Shifting the density of three strictly correlated dipoles on 6 sites of a triangular lattice

A finite lattice model has three dipoles, at most one per site. Along two unit vectors at 60°, the sites are A (0,0), B (1,0), C (0,1), D (3,0), E (4,0), F (3,1):

  A B   D E
   C     F

The dipolar pair energy 216/r³ is rounded to w = 216, 27, 12, 8, 5, 3 at squared distances r² = 1, 4, 7, 9, 13, 16. For 0 ≤ x ≤ 0.8 the mean occupations are ρ = A 0.2 + x, B 0.4, C 0.2, D 0.7, E 1 − x, F 0.5. A plan is a mixture of configurations (lists of occupied sites) with these means, and V(x) is the least mean repulsion of any plan.

The pair energies are
    B   C  D   E   F
A 216 216  8   3   5
B     216 27   8  12
C         12   5   8
D            216 216
E                216

Lower bounds. For a potential u on the sites, let c be the least of repulsion minus summed u over the 20 configurations. Averaging over a plan gives V(x) ≥ c + Σ u_i ρ_i(x), a line of slope u_A − u_E. Each u below is optimal at the stated x, and a configuration that attains c is in brackets.
1. At x = 0, u = (0, 24, 6, 436, 419, 421) has c = 227 − 855 = −628 (ADE) and Σuρ = 945.5 − 419x, so V ≥ 317.5 − 419x.
2. At x = 0.8, u = (11, 28, 13, 24, 0, 6) has c = 251 − 63 = 188 (ABD) and Σuρ = 35.8 + 11x, so V ≥ 223.8 + 11x.
3. Lines 1 and 2 cross at x ≈ 0.22, where u = (0, 24, 6, 28, 11, 13) has c = 227 − 39 = 188 (ADE) and Σuρ = 47.9 − 11x, so V ≥ 235.9 − 11x.
4. Lines 2 and 3 cross at x = 0.55, where u = (0, 24, 2, 24, 0, 2) has c = 251 − 48 = 203 (ABD) and Σuρ = 27.8, so V ≥ 230.8.
5. Lines 3 and 4 cross at x ≈ 0.46, where u = (0, 24, 2, 24, 7, 9) has c = 227 − 31 = 196 (ABE) and Σuρ = 38.3 − 7x, so V ≥ 234.3 − 7x.
6. Lines 2 and 4 cross at x ≈ 0.64, where u = (7, 24, 9, 24, 0, 2) has c = 251 − 55 = 196 (ABD) and Σuρ = 30.6 + 7x, so V ≥ 226.6 + 7x.

Upper bounds. At both ends, and wherever the highest line changes, a plan attains it:
x = 0: 0.3 BEF + 0.2 ADE + 0.2 CDE + 0.2 DEF + 0.1 BDE costs 0.3·236 + 0.2·227 + 0.2·233 + 0.2·648 + 0.1·251 = 317.5.
Lines 1 and 3, x = 81.6/408 = 0.2: 0.3 BEF + 0.2 ADE + 0.2 ADF + 0.2 CDE + 0.1 BDE costs 0.3·236 + 0.2·227 + 0.2·229 + 0.2·233 + 0.1·251 = 233.7.
Lines 3 and 5, x = 1.6/4 = 0.4: 0.4 ADF + 0.2 ADE + 0.2 BCE + 0.1 BDE + 0.1 BEF costs 0.4·229 + 0.2·227 + 0.2·229 + 0.1·251 + 0.1·236 = 231.5.
Lines 5 and 4, x = 3.5/7 = 0.5: 0.5 ADF + 0.2 BCE + 0.1 ABE + 0.1 ADE + 0.1 BDE costs 0.5·229 + 0.2·229 + 0.1·227 + 0.1·227 + 0.1·251 = 230.8.
Lines 4 and 6, x = 4.2/7 = 0.6: 0.5 ADF + 0.2 BCE + 0.1 ABD + 0.1 ABE + 0.1 ADE costs 0.5·229 + 0.2·229 + 0.1·251 + 0.1·227 + 0.1·227 = 230.8.
Lines 6 and 2, x = 2.8/4 = 0.7: 0.5 ADF + 0.2 ABE + 0.1 ABD + 0.1 ACD + 0.1 BCE costs 0.5·229 + 0.2·227 + 0.1·251 + 0.1·236 + 0.1·229 = 231.5.
x = 0.8: 0.4 ADF + 0.2 ABE + 0.2 ACD + 0.1 ABD + 0.1 ABF costs 0.4·229 + 0.2·227 + 0.2·236 + 0.1·251 + 0.1·233 = 232.6.
Mixing neighbouring plans attains it in between, so V is exact throughout. Its greatest sag below its end-to-end chord is 62.58, and relative to that the largest gap was 12% with 2 lines, 1.5% with 3 and 0.41% with 4 or 5.

At a kink two potentials are optimal, so their difference stops a combination of counts n from fluctuating:
x | slope | in every optimal plan
0.2 | −419 → −11 | n(ABC) = 1
0.4 | −11 → −7 | n(AB) = 1
0.5 | −7 → 0 | n(EF) = 1
0.6 | 0 → 7 | n(AC) = 1
0.7 | 7 → 11 | n(DE) = 1
For any bias b between −419 and −11, V(x) − bx is least at x = 0.2.